How much frustration a ferromagnet on the maple-leaf lattice with centred hexagons survives, J = (J₁, −1, −0.25, −0.5)

Spins 1/2 sit on the infinite maple-leaf lattice with centred hexagons. Its 2D cell has seven sites (A1 to A6, B), and A5(0,−1) is A5 shifted by (0,−1) cells. Each cell's 21 bonds form four symmetry classes:
class 1, J₁ > 0: A1–A3, A1–A4, A2–A5(0,−1), A2–A6(0,−1), A3–A4, A5–A6 (making triangles)
class 2, J₂ = −1: A1–A2, A3–A6, A4–A5(1,0) (making dimers)
class 3, J₃ = −0.25: A1–A5(1,0), A1–A6(0,−1), A2–A3, A2–A4(−1,−1), A3–A5, A4–A6 (making hexagons)
class 4, J₄ = −0.5: A1–B(1,0), A2–B, A3–B, A4–B(1,1), A5–B, A6–B(1,1) (spokes, making six-arm stars)
H = Σ J Sᵢ·Sⱼ counts each bond once, with ħ = 1. Bound J₁*, the largest J₁ at which the fully polarized state is a ground state.

Bounds, including the single magnon's threshold, are rounded outwards (lower ones down, upper ones up). Gaps and percentages come from the printed bounds, but the figure after “at least” is the exact difference, rounded down.

Let p₁, p₂, p₃, p₄ average the singlet projector Π = 1/4 − S·S by class. A cell's energy exceeds the polarized state's by −6J₁p₁ + 3p₂ + 1.5 p₃ + 3p₄. Three spins obey aΠ₁₂ + bΠ₂₃ ≥ Π₁₃/(1/a + 1/b) for a, b > 0, like conductances in series. The path A1–A2–A3 spans a class-1 bond. Sharing each ferromagnetic coupling among that path's symmetry copies gives 1/2 to its one class-2 bond and 1/4 to its one class-3 bond. So J₁* ≥ 1/(2 + 4) = 1/6.

To test a magnon, tilt the spins by small angles proportional to u = 6, 6, 1, −2, 2, −1, 3 on A1, A2, A3, A4, A5, A6, B, changing sign with each step along the second axis. A bond's Π is then proportional to (Δu)², and by class Σ(Δu)² is 2 × 3² + 2 × 5² + 2 × 8² = 196, 2² + 4² = 20, 2 × 1² + 2 × 4² + 2 × 5² = 84 and 2 × 1² + 2 × 2² + 2 × 3² = 28. So J₁* ≤ (20 + 0.25 × 84 + 0.5 × 28)/196 = 55/196 < 0.281.

Each of these optimized states lies below the polarized one for J₁ over its entry, by interval arithmetic.
state | J₁* ≤
two magnons over 3000 nearby relative positions, with Bloch phases (0°, 0°) per cell | 0.278
three magnons over 9000 nearby relative positions, with Bloch phases (0°, 0°) per cell | 0.277
21 unentangled spins, repeated by (1,2) (1,−1), with p₁ = 0.38 | 0.290
one 12-site and one 9-site cluster, repeated by (1,2) (1,−1), with p₁ = 0.41 | 0.264
one 12-site and one 9-site cluster joined by four 4-site, one 3-site and one 2-site gate, repeated by (1,2) (1,−1), with p₁ = 0.43 | 0.257
A search for compact bound states of four magnons found none that beats one magnon.

Spread the coefficients of −6J₁p₁ + 3p₂ + 1.5 p₃ + 3p₄ over a cluster to make an operator W, perhaps with added terms whose weights cancel over equivalent places. If W ≥ 0, then summing its symmetry copies shows that no state lies below the polarized one, so J₁* ≥ J₁. Here are six of 50 clusters tried with tuned weights, each the best trade-off of bound and simplicity in its size range, except V, picked as a weaker contrast:
I, a class-2 bond with four of its eight neighbours: A1, A2, A3, A6(0,−1), B, B(1,0)
II, A1 with its six neighbours and one further site: A1, A5(1,0), B(1,0), A4, A6(0,−1), A2, A3, A2(1,1)
III, a class-1 bond with its eight neighbours and one further site: A1, A3, A2, A4, B, A6, A5, A6(0,−1), A5(1,0), B(1,0), A2(1,1)
IV, a class-1 triangle with its nine neighbours: A1, A3, A4, A2, A6, A5(1,0), A5, A6(0,−1), A2(1,1), B, B(1,0), B(1,1)
V, B with its six neighbours and six further sites: B, A2, A3, A5, A1(−1,0), A4(−1,−1), A6(−1,−1), A1, A6, A2(−1,0), A4(−1,0), A5(0,−1), A3(−1,−1)
VI, a class-2 bond with its eight neighbours and four further sites: A1, A2, A3, A6(0,−1), B, B(1,0), A4, A5(0,−1), A5(1,0), A4(−1,−1), A5, A4(0,−1), A6, A3(0,−1)
The table has the best J₁ at which a search by Newton's method certified each, to 0.001, with the number of free weights in brackets.
cluster | sites | equal weights | tuned weights | added pair terms | added four-site terms | gap relative to 0.257 | seconds
I | 6 | 0.214 | 0.214 (1) | none free | none free | 17% | 0.4
II | 8 | 0.100 | 0.221 (10) | 0.225 (15) | 0.229 (42) | 11% | 2
III | 11 | 0.184 | 0.231 (17) | 0.234 (39) | not run | 8.9% | 28
IV | 12 | 0.225 | 0.233 (4) | 0.235 (6) | not run | 8.6% | 3
V | 13 | 0.214 | none free | none free | not run | 17% | 2
VI | 14 | 0.194 | 0.235 (11) | 0.237 (23) | not run | 7.8% | 31

At J₁ = 0.23, number the sites of IV from 1 to 12 and share out these weights evenly:
Π, class 1, total −1.38: −0.9 over 1–2, 1–3, 2–3; −0.48 over 4–8, 5–7, 6–9
Π, class 2, total 3: 3 over 1–4, 2–5, 3–6
Π, class 3, total 1.5: 1.2 over 1–6, 2–4, 3–5; 0.3 over 1–8, 2–7, 3–9
Π, class 4, total 3: 1.3 over 1–11, 2–10, 3–12; 0.9 over 4–10, 5–12, 6–11; 0.8 over 7–10, 8–11, 9–12
Interval Cholesky factorization proves W ≥ 0.0043 outside the polarized multiplet, where it vanishes, so J₁* ≥ 0.23. The table's 0.233 comes from a separate certificate at that J₁, with the weights tuned to seven decimals.

The best lower bound is the table's entry for VI with added pair terms, whose certificate isn't printed. So 0.237 ≤ J₁* ≤ 0.257. Cluster VI closes 78% of the distance from 1/6 to 0.257. The softest single magnon found would put the threshold at 0.281, which the state of one 12-site and one 9-site cluster joined by four 4-site, one 3-site and one 2-site gate proves too high by at least 0.023.